Charge transfer with six strictly correlated electrons on 9 sites of a honeycomb lattice

A finite lattice model has six electrons, at most two per site. Along two unit vectors at 60°, the sites are A (2,0), B (3,0), C (0,1), D (1,1), E (3,1), F (4,1), G (1,2), H (2,2), J (2,3):

     A B
  C D   E F
     G H
        J

The screened pair energy 100 exp(−r/5)/r is rounded to w = 82, 41, 34, 22, 18, 14, 11 at squared distances r² = 1, 3, 4, 7, 9, 12, 16. A pair on one site has w = 120. For 0 ≤ x ≤ 1 the mean occupations are ρ = A 0.5, B 0.3, C 1.8 − x, D 0.9, E 0.3, F x, G 1, H 0.6, J 0.6. A plan is a mixture of configurations (lists of occupied sites) with these means, and V(x) is the least mean repulsion of any plan.

The pair energies are
    A   B   C   D   E   F   G   H   J
A 120  82  41  82  41  22  41  34  18
B     120  22  41  82  41  34  41  22
C         120  82  18  11  41  22  14
D             120  34  18  82  41  22
E                 120  82  41  82  41
F                     120  22  41  34
G                         120  82  41
H                             120  82
J                                 120

Lower bounds. For a potential u on the sites, let c be the least of repulsion minus summed u over the 1554 configurations. Averaging over a plan gives V(x) ≥ c + Σ u_i ρ_i(x), a line of slope u_F − u_C. Each u below is optimal at the stated x, and a configuration that attains c is in brackets.
1. At x = 0, u = (142, 63, 197, 262, 76, 0, 201, 153, 56) has c = 854 − 1152 = −298 (ACCDGH) and Σuρ = 1029.5 − 197x, so V ≥ 731.5 − 197x.
2. At x = 1, u = (54, 13, 19, 129, 71, 0, 113, 103, 7) has c = 662 − 418 = 244 (ACDFGH) and Σuρ = 381.5 − 19x, so V ≥ 625.5 − 19x.
3. Lines 1 and 2 cross at x ≈ 0.60, where u = (81, 40, 128, 198, 71, 0, 180, 142, 48) has c = 592 − 659 = −67 (ACCFGH) and Σuρ = 776.4 − 128x, so V ≥ 709.4 − 128x.
4. Lines 1 and 3 cross at x ≈ 0.32, where u = (114, 66, 161, 231, 78, 0, 205, 156, 55) has c = 592 − 797 = −205 (ACCFGH) and Σuρ = 929.5 − 161x, so V ≥ 724.5 − 161x.
5. Lines 2 and 3 cross at x ≈ 0.77, where u = (56, 15, 75, 145, 71, 0, 127, 117, 23) has c = 592 − 450 = 142 (ACCFGH) and Σuρ = 530.3 − 75x, so V ≥ 672.3 − 75x.
6. Lines 1 and 4 cross at x ≈ 0.19, where u = (136, 63, 191, 256, 82, 0, 207, 165, 62) has c = 806 − 1104 = −298 (ACCDHH) and Σuρ = 1028.9 − 191x, so V ≥ 730.9 − 191x.
7. Lines 3 and 4 cross at x ≈ 0.46, where u = (100, 56, 147, 217, 68, 0, 191, 142, 51) has c = 592 − 727 = −135 (ACCFGH) and Σuρ = 853.9 − 147x, so V ≥ 718.9 − 147x.
8. Lines 2 and 5 cross at x ≈ 0.84, where u = (56, 15, 37, 145, 71, 0, 127, 117, 23) has c = 639 − 459 = 180 (ACDEGJ) and Σuρ = 461.9 − 37x, so V ≥ 641.9 − 37x.
9. Lines 4 and 6 cross at x ≈ 0.21, where u = (116, 66, 165, 233, 82, 0, 207, 162, 59) has c = 571 − 794 = −223 (ACCEGJ) and Σuρ = 948.7 − 165x, so V ≥ 725.7 − 165x.
10. Lines 2 and 8 cross at x ≈ 0.91, where u = (56, 15, 23, 131, 71, 0, 113, 103, 9) has c = 639 − 403 = 236 (ACDEGJ) and Σuρ = 393.3 − 23x, so V ≥ 629.3 − 23x.

Upper bounds. At both ends, and wherever the highest line changes, a plan attains it:
x = 0: 0.2 ACCGGJ + 0.2 BCCDGH + 0.1 ACCDGH + 0.1 ACCDHH + 0.1 ACCEGJ + 0.1 BCDDHJ + 0.1 CCDEGJ + 0.1 CDDEGJ costs 0.2·696 + 0.2·775 + 0.1·854 + 0.1·806 + 0.1·571 + 0.1·695 + 0.1·691 + 0.1·756 = 731.5.
Lines 1 and 6, x = 0.6/6 = 0.1: 0.2 ACCGGJ + 0.2 BCCDGH + 0.2 CDDEGJ + 0.1 ACCDHH + 0.1 ACCEGJ + 0.1 ACCFGH + 0.1 BCDDHJ costs 0.2·696 + 0.2·775 + 0.2·756 + 0.1·806 + 0.1·571 + 0.1·592 + 0.1·695 = 711.8.
Lines 6 and 9, x = 5.2/26 = 0.2: 0.2 ACCFGH + 0.2 ACCGGJ + 0.2 CDDEGJ + 0.1 ACCEGJ + 0.1 BCCDGH + 0.1 BCDDHH + 0.1 BCDDHJ costs 0.2·592 + 0.2·696 + 0.2·756 + 0.1·571 + 0.1·775 + 0.1·798 + 0.1·695 = 692.7.
Lines 9 and 4, x = 1.2/4 = 0.3: 0.3 ACCFGH + 0.2 CDDEGJ + 0.1 ACCGGJ + 0.1 ACDEGJ + 0.1 BCCDGH + 0.1 BCDDHJ + 0.1 BCDGHJ costs 0.3·592 + 0.2·756 + 0.1·696 + 0.1·639 + 0.1·775 + 0.1·695 + 0.1·669 = 676.2.
Lines 4 and 7, x = 5.6/14 = 0.4: 0.3 ACCFGH + 0.2 CDDEGJ + 0.1 ACDEGJ + 0.1 ACDFGH + 0.1 BCCGGJ + 0.1 BCDDHJ + 0.1 BCDGHJ costs 0.3·592 + 0.2·756 + 0.1·639 + 0.1·662 + 0.1·648 + 0.1·695 + 0.1·669 = 660.1.
Lines 7 and 3, x = 9.5/19 = 0.5: 0.3 ACCFGH + 0.2 BCDGHJ + 0.2 CDDEGJ + 0.1 ACDEGJ + 0.1 ACDFGH + 0.1 BCDFGJ costs 0.3·592 + 0.2·669 + 0.2·756 + 0.1·639 + 0.1·662 + 0.1·527 = 645.4.
Lines 3 and 5, x = 37.1/53 = 0.7: 0.2 ACDEGJ + 0.2 BCDFGJ + 0.2 CDDFHH + 0.1 ACCFGH + 0.1 ACEGGJ + 0.1 ACFGGJ + 0.1 BCDFGH costs 0.2·639 + 0.2·527 + 0.2·741 + 0.1·592 + 0.1·621 + 0.1·550 + 0.1·621 = 619.8.
Lines 5 and 8, x = 30.4/38 = 0.8: 0.2 ACDEGJ + 0.2 ACFGGJ + 0.2 BCDFGH + 0.1 ACDFHH + 0.1 BCDFGJ + 0.1 CDDFHH + 0.1 CDEFGJ costs 0.2·639 + 0.2·550 + 0.2·621 + 0.1·652 + 0.1·527 + 0.1·741 + 0.1·583 = 612.3.
Lines 8 and 10, x = 12.6/14 = 0.9: 0.2 ACFGGJ + 0.2 BCDFGH + 0.2 CDEFGJ + 0.1 ACDEGJ + 0.1 ACDFGH + 0.1 ACDFHH + 0.1 BDDFHJ costs 0.2·550 + 0.2·621 + 0.2·583 + 0.1·639 + 0.1·662 + 0.1·652 + 0.1·625 = 608.6.
Lines 10 and 2, x = 3.8/4 = 0.95: 0.2 ACDFGH + 0.2 CDEFGJ + 0.15 ACFGGJ + 0.15 BCDFGH + 0.15 BDDFHJ + 0.05 ACDFHH + 0.05 ACEFGJ + 0.05 ACEGGJ costs 0.2·662 + 0.2·583 + 0.15·550 + 0.15·621 + 0.15·625 + 0.05·652 + 0.05·508 + 0.05·621 = 607.45.
x = 1: 0.2 ACFGGJ + 0.2 BCDFGH + 0.1 ACDFGH + 0.1 ACDFHH + 0.1 ACEFGJ + 0.1 BDDFHJ + 0.1 CDEFGJ + 0.1 DDEFGJ costs 0.2·550 + 0.2·621 + 0.1·662 + 0.1·652 + 0.1·508 + 0.1·625 + 0.1·583 + 0.1·693 = 606.5.
Mixing neighbouring plans attains it in between, so V is exact throughout. Its greatest sag below its end-to-end chord is 24.2, and relative to that the largest gap was 78% with 2 lines, 19% with 3, 15% with 4, 5.6% with 5 to 7, 1.4% with 8 and 0.64% with 9.

At a kink two potentials are optimal, so their difference stops a combination of counts n from fluctuating:
x | slope | in every optimal plan
0.1 | −197 → −191 | 3n(H) + 2n(EGJ) + n(BF) = 6
0.2 | −191 → −165 | 3n(B) − 3n(HJ) − 20n(A) − 23n(D) − 26n(C) = −75, and also n(ACD) = 3
0.3 | −165 → −161 | 2n(BF) + n(ADG) − n(H) = 3, and also n(CEHJ) = 3
0.4 | −161 → −147 | 7n(F) + 5n(J) + 2n(BE) = 7, and also n(FJ) = 1
0.5 | −147 → −128 | 22n(E) + 19n(FH) + 16n(J) + 8n(G) + 3n(B) = 46, and also n(ABCD) = 3
0.7 | −128 → −75 | 25n(EF) − 28n(CDG) = −59
0.8 | −75 → −37 | n(C) = 1
0.9 | −37 → −23 | n(ABEF) = 2
0.95 | −23 → −19 | n(EFGH) − n(C) = 2
For any bias b between −128 and −75, V(x) − bx is least at x = 0.7.